Free energy of the Ising model with four-spin terms on the Shastry–Sutherland lattice

The infinite Shastry–Sutherland lattice has sites A, B, C and D in each cell (x,y). The bonds are A–B, A–B(−1,0), A–C, A–C(0,−1), A–D(−1,−1), B–C, B–D, B–D(0,−1), C–D, C–D(−1,0) and their translates, where a bare letter means cell 0. Each site has a spin + or −, and δᵢⱼ is 1 for equal spins and 0 otherwise. Likewise tᵢⱼₖₗ = 1 marks four spins whose product is +. The Boltzmann weight has a factor 2^δᵢⱼ for each bond and 3^(tᵢⱼₖₗ) for each set of four sites that form a ring of bonds. Z sums these weights on a box of N sites with free boundaries. Bound p = lim (ln Z)/N, which is −βf per site.

Bounds are rounded outwards (lower ones down, upper ones up), and the gaps between them come from the printed numbers.

Give the states +, − independent probabilities (1/1450, 1449/1450) on every site. By Gibbs–Bogoliubov, p is at least any state's entropy plus its mean log weight, here 0.0057 + 2.4966 ln 2 + 0.9972 ln 3, so p ≥ 2.8317.

Order the sites by y, then x, then letter, and write the weight as a product of one factor W per site, which depends on that site and on a few earlier ones, its shield. Summing over the last site turns its W into a number R(shield), and so on backwards, so each site multiplies Z by between min R and max R. Moving a positive factor from some sites in one W to their translates in another leaves p unchanged, and can make R more even. Each site is numbered 0, and its shield 1, 2, … is the first k of its list, but always includes those before the semicolon, with which it interacts.
A: B(−1,0), C(0,−1), D(−1,−1); D(−1,0), D(0,−1), C(1,−1), D(1,−1), C(2,−1), D(−2,0), C(−1,0)
B: A, D(0,−1), C(0,−1); D(−1,0), C(1,−1), D(1,−1), C(2,−1), D(2,−1), D(−2,0), C(−1,0)
C: B, A, D(−1,0), B(−1,0); D(1,−1), D(−2,0), C(1,−1), D(0,−1), C(−1,0), C(2,−1)
D: C, B, A; D(1,−1), D(−1,0), C(1,−1), D(0,−1), C(2,−1), D(2,−1), D(−2,0)
Shield states are listed up to reversing all spins.

With nothing moved, only the sites that interact with site 0 matter.
A: W = 2^(δ₀₁ + δ₀₂ + δ₀₃) · 3^(t₀₁₂₃), so R(+++) = 24 + 1 = 25, R(++−) = R(+−+) = R(+−−) = 4 + 6 = 10.
B: W = 2^(δ₀₁ + δ₀₂) · 3^(t₀₁₂₃), so R(+++) = 12 + 1 = 13, R(++−) = 4 + 3 = 7, R(+−+) = R(+−−) = 2 + 6 = 8.
C: W = 2^(δ₀₁ + δ₀₂ + δ₀₃) · 3^(t₀₂₃₄), so R(++++) = 24 + 1 = 25, R(+++−) = 8 + 3 = 11, R(++−+) = R(+−++) = R(+−−+) = 4 + 6 = 10, R(++−−) = R(+−+−) = R(+−−−) = 12 + 2 = 14.
D: W = 2^(δ₀₁ + δ₀₂) · 3^(t₀₁₂₃), so R(+++) = 12 + 1 = 13, R(++−) = 4 + 3 = 7, R(+−+) = R(+−−) = 2 + 6 = 8.
Hence 10 × 7 × 10 × 7 ≤ e^(4p) ≤ 25 × 13 × 25 × 13, and 2.124 ≤ p ≤ 2.892.

At k = 3, move factors from 2,3 of B to 0,1 of D; 1,2 of C to 0,1 of B; 3,4 of C to 0,2 of D; 2,3 of D to 0,1 of B; 1,2 of D to 0,1 of C and 1,3 of D to 0,2 of C.
A: W = 2^(δ₀₁ + δ₀₂ + δ₀₃) · 3^(t₀₁₂₃), so R(+++) = 24 + 1 = 25, R(++−) = R(+−+) = R(+−−) = 4 + 6 = 10.
B: W = 2^(δ₀₁ + δ₀₂) · 3^(t₀₁₂₃) · (2/3)^(−2δ₀₁ + δ₂₃), so R(+++) = 18 + 2/3 = 56/3, R(++−) = 9 + 3 = 12, R(+−+) = 9/2 + 6 = 21/2, R(+−−) = 9 + 4/3 = 31/3.
C: W = 2^(δ₀₁ + δ₀₂ + δ₀₃) · 3^(t₀₂₃₄) · (2/3)^(−δ₀₁ − δ₀₂ + δ₁₂ + δ₃₄), so R(++++) = 24 + 4/9 = 220/9, R(+++−) = R(+−−−) = 12 + 2 = 14, R(++−+) = R(+−++) = 6 + 4 = 10, R(++−−) = 12 + 8/9 = 116/9, R(+−+−) = 18 + 3 = 21, R(+−−+) = 9 + 6 = 15.
D: W = 2^(δ₀₁ + δ₀₂) · 3^(t₀₁₂₃) · (3/2)^(δ₀₁ + δ₀₂ − δ₁₂ − δ₁₃ − δ₂₃), so R(+++) = 8 + 8/27 = 224/27, R(++−) = R(+−+) = R(+−−) = 6 + 2 = 8.
Hence 10 × 31/3 × 10 × 8 ≤ e^(4p) ≤ 25 × 56/3 × 220/9 × 224/27, and 2.254 ≤ p ≤ 2.865.

Next, arbitrary moved factors are optimized for each side separately, the lower one by a local search, which tries breaking the symmetry only up to k = 9. The upper bound is then the Markov entropy decomposition, which replaces the entropy per site by that of a site given its shield. Gaps are relative to Δ = p − 2.1089, the gain over uniformly random states, which is 0.723 at the midpoint of the best bounds.
k | shield states | p ≥ | p ≤ | gap/Δ | time
3 | 20 | 2.831 | 2.848 | 2.4% | 0.4 s
4 | 32 | 2.831 | 2.842 | 1.5% | 0.6 s
5 | 64 | 2.8316 | 2.8357 | 0.57% | 0.6 s
6 | 128 | 2.8316 | 2.8343 | 0.37% | 0.7 s
7 | 256 | 2.8316 | 2.8331 | 0.21% | 1 s
8 | 512 | 2.83169 | 2.83251 | 0.11% | 3 s
9 | 1,024 | 2.83169 | 2.83224 | 0.076% | 8 s
10 | 2,048 | 2.83169 | 2.83222 | 0.073% | 10 s

No lower bound in the table beats the product state's, so the result is 2.8317 ≤ p ≤ 2.83222. The table's best lower bound uses factors that break the symmetry as the product state does. The symmetric ones found give only 2.597. At k = 8, the upper bound is 2.892 with nothing moved, no better with one-site factors, 2.83503 with pairs, no better with triples and 2.83251 with four-site factors, as with all factors.

The local distribution that attains the k = 10 upper bound has, uncertified, ⟨δᵢⱼ⟩ = 0.998 and ⟨tᵢⱼₖₗ⟩ = 0.997, against 0.999 and 0.997 in the product state.